Stark shift of tetrahydropyran at 100 kV/cm

Treat tetrahydropyran (SMILES C1CCOCC1), in one puckered conformation, as a rigid rotor with principal axes a, b and c, ignoring nuclear spin and any torsion or inversion (whose tunnelling can average away a component of a real dipole). Its calculated dipole (B3LYP/def2-SVPD) is 1.38 D along the a axis and 0.64 D along the c axis. With no angular momentum about the field, a state is a function of the field's direction n = (x, y, z) in the frame (a, b, c). In GHz, with its rounded rotational constants, a coupling of 0.5034 per D·kV/cm and L = −i n×∇ on the unit sphere,

H = 4.651 L_x² + 4.489 L_y² + 2.586 L_z² − 69.5x − 32.2z.

Bound its lowest eigenvalue E, and how well 100 kV/cm orients the dipole. All claims are about this model, not about experiment.

Bounds, including derived ones and any figure marked "at least", are rounded outwards (lower ones down, upper ones up), and the field term's minimum is rounded down. Gaps and percentages come from the printed bounds.

The field term alone gives E ≥ −76.5970. To use the kinetic energy, take Barta's bound E ≥ min Hψ/ψ with ψ = exp(k·n). The linear part of this local energy is (7.075k_x − 69.5)x + (9.14k_z − 32.2)z, when k_y = 0, and the rest is −4.651(n×k)_x² − 4.489(n×k)_y² − 2.586(n×k)_z². Cancelling the linear part, with k ≈ (9.82, 0, 3.52), proves E ≥ −489, worse than before. The better choice k = (2.49, 0, 1.07) has

Hψ/ψ ≈ −51.883x − 22.42z − 5.139x² + 23.92xz − 21.358y² − 27.832z².

Add 33.09(x² + y² + z² − 1), which is zero, and complete the squares:

27.95(x + 0.4279z − 0.9281)² + 11.73y² + 0.14(z − 0.7831)² − 57.253.

Done in exact fractions, this gives E ≥ −57.26.

From above, k = (3, 0, 1.3) has |⟨n⟩| = coth 2|k| − 1/(2|k|) = 0.847078, with |k| = 3.26956, and energy (0.847078/3.26956)(3.5375·3² + 4.57·1.3² − 69.5·3 − 32.2·1.3). Hence E ≤ −54.61.

For a convergent ladder, keep the spherical harmonics up to J, and within the rest replace the field term by its minimum, about −76.5970. That lowers H and leaves only shell J + 1 coupled; higher shells lie above 2.586(J + 2)(J + 3) − 76.5970. At J = 0 the coupled levels solve E = −69.5²/[3(−69.52 − E)] − 32.2²/[3(−67.46 − E)], the rest of shell 1 lies at −69.36, and the bound is the least of all these.

J | lower | Ritz (upper) | gap/|E| | time
0 | −91 | 0 | 166% | 8 ms
1 | −80 | −40 | 73% | 5 ms
2 | −65 | −51 | 26% | 6 ms
3 | −55.8 | −54.2 | 2.9% | 7 ms
4 | −54.772 | −54.686 | 0.16% | 7 ms
5 | −54.7297 | −54.7259 | 0.0069% | 10 ms
6 | −54.72822 | −54.72810 | 0.00022% | 10 ms
7 | −54.728183 | −54.728179 | 7.3×10⁻⁶% | 10 ms

So the exponentials miss E by 4.6% from below and 0.22% from above, and the ladder passes them at J = 3 and J = 4. Second-order perturbation theory, −(69.5²/7.075 + 32.2²/9.14)/3 = −265, is too low by at least 210. Harmonic libration about the field, with quanta 21.26 and 26.22, gives half their sum less 76.5970, or −52.86, too high by at least 1.8. Taken alone, the dipole along a gives [−49.230, −49.229] and the dipole along c gives [−17.430, −17.429]; their sum is too low by at least 11.

E is concave in the field, and its slope against the relative field is −√(69.5² + 32.2²)⟨cos⟩, for the angle between dipole and field. At 99 and 101 kV/cm it is at least −54.08146 and −55.37551, against at most −54.72817 midway. So (−54.08146 + 54.72817)/0.01 ≤ √(69.5² + 32.2²)⟨cos⟩ ≤ (−54.72817 + 55.37551)/0.01, and for tetrahydropyran ⟨cos⟩ lies in [0.84430, 0.84513]. The last Ritz state has ⟨n⟩ = (0.778, 0, 0.33), uncertified, for a dipole along (0.907, 0, 0.42). The next eigenvalue of this H, 7.075 above E without a field, lies in [−32.70608, −32.70601] by the last row's matrices, which is 22.0220 to 22.0222 above it.

Gaps and ratios use the printed bounds unless stated. Intermediate decimals and uncertified values are each rounded from full precision, but the libration estimate uses the printed ones. The comparisons with E use the table's best bounds, which are tighter than the worked exponentials'.